Energy bounds for the spin-½ Heisenberg chain with copper-mean bonds

An infinite chain has spins Sₙ of length ½ (ħ = 1). A bond of type A adds −Sₙ·Sₙ₊₁ to H, and one of type B adds Sₙ·Sₙ₊₁. The letters are those of the infinite word that A → ABB, B → A generates. Bound the ground-state energy per site, e.

Bounds are rounded outwards (lower ones down, upper ones up). Gaps come from the printed bounds.

The word begins ABBAAABBABBABBAAABBAAABB. The letter counts transform by [[1, 1], [2, 0]], with leading eigenvalue 2, so A and B have frequencies 1/2 and 1/2. Counting longer words in the substituted ones gives theirs likewise. Share each term equally among the windows of three spins that hold it. H is the sum of the windows' operators, so e is at least the mean of their lowest levels.

bonds | frequency | operator | lowest level
AA | 1/4 | −0.5 S₁·S₂ − 0.5 S₂·S₃ | −0.25
AB | 1/4 | −0.5 S₁·S₂ + 0.5 S₂·S₃ | −√3/4 ≈ −0.43301
BA | 1/4 | 0.5 S₁·S₂ − 0.5 S₂·S₃ | −√3/4 ≈ −0.43301
BB | 1/4 | 0.5 S₁·S₂ + 0.5 S₂·S₃ | −0.5

So e ≥ −0.4041.

On four spins equal shares give −0.3892. Shares may depend on the word, if they still add up along the chain. These optimized and rounded ones do better:

bonds | frequency | operator | lowest level
AAA | 1/8 | −0.25 S₁·S₂ − 0.5 S₂·S₃ − 0.25 S₃·S₄ | −0.25
AAB | 1/8 | −0.25 S₁·S₂ − 0.25 S₂·S₃ | −0.125
ABB | 1/4 | −0.5 S₁·S₂ + 0.5 S₂·S₃ + 0.5 S₃·S₄ | −0.600803
BAA | 1/8 | −0.25 S₂·S₃ − 0.25 S₃·S₄ | −0.125
BAB | 1/8 | 0 | 0
BBA | 1/4 | 0.5 S₁·S₂ + 0.5 S₂·S₃ − 0.5 S₃·S₄ | −0.600803

So e ≥ −0.3630.

On five spins equal shares give −0.3776. These optimized and rounded ones do better:

bonds | frequency | operator | lowest level
AAAB | 1/8 | 0 | 0
AABB | 1/8 | −0.5 S₁·S₂ − 0.7 S₂·S₃ + 0.3 S₃·S₄ + 0.2 S₄·S₅ | −0.5216
ABBA | 1/4 | −0.3 S₁·S₂ + 0.5 S₂·S₃ + 0.5 S₃·S₄ − 0.3 S₄·S₅ | −(5 + √381)/40 ≈ −0.6130
BAAA | 1/8 | 0 | 0
BABB | 1/8 | −0.2 S₂·S₃ + 0.3 S₃·S₄ + 0.2 S₄·S₅ | −(1 + 4√7)/40 ≈ −0.2896
BBAA | 1/8 | 0.2 S₁·S₂ + 0.3 S₂·S₃ − 0.7 S₃·S₄ − 0.5 S₄·S₅ | −0.5216
BBAB | 1/8 | 0.2 S₁·S₂ + 0.3 S₂·S₃ − 0.2 S₃·S₄ | −(1 + 4√7)/40 ≈ −0.2896

So e ≥ −0.3561.

From above, cut the chain into blocks in symmetrized ground states, so that cut bonds average to zero. For example, open blocks have ground energies −0.250 for A, −0.750 for B, −0.750 for AAA, −1.105 for AAB, −1.202 for ABB and −1.573 for BAB. Optimized cuts give e ≤ −0.249 for blocks of up to 2 spins, −0.295 for 4, −0.316 for 6, −0.326 for 8, −0.329 for 10, −0.334 for 12 and −0.336 for 14. With up to six, the main blocks are BBAA (44.7% of the spins), BBABB (37.5%) and AABB (17.6%). After 10 substitutions A and B become blocks of 1365 and 683 spins that tile the chain with the frequencies of A and B. On them, matrix-product states of bond dimension 16 have energies of at most −476.629 and −238.499, so the mean energy over the mean length gives e ≤ −0.34918.

In the optimized lower bounds below, each window may pass to the next any operator on their common spins, which can beat the shares printed above. A gap is the distance to −0.34918, as a fraction of |e| ≈ 0.34918.

spins | words | equal shares | gap | optimized | gap | time
3 | 4 | −0.4041 | 16% | −0.4041 | 16% | 0.1 s
4 | 6 | −0.3892 | 11% | −0.3584 | 2.6% | 0.2 s
5 | 7 | −0.3776 | 8.1% | −0.3517 | 0.72% | 0.4 s
6 | 8 | −0.373 | 6.8% | −0.3504 | 0.35% | 0.7 s
7 | 10 | −0.369 | 5.7% | −0.34965 | 0.13% | 1 s
8 | 12 | −0.366 | 4.8% | −0.34956 | 0.11% | 6 s

Hence −0.34956 ≤ e ≤ −0.34918. The lower bound comes from the optimized windows of eight spins in this table, by a separate certificate that is not printed.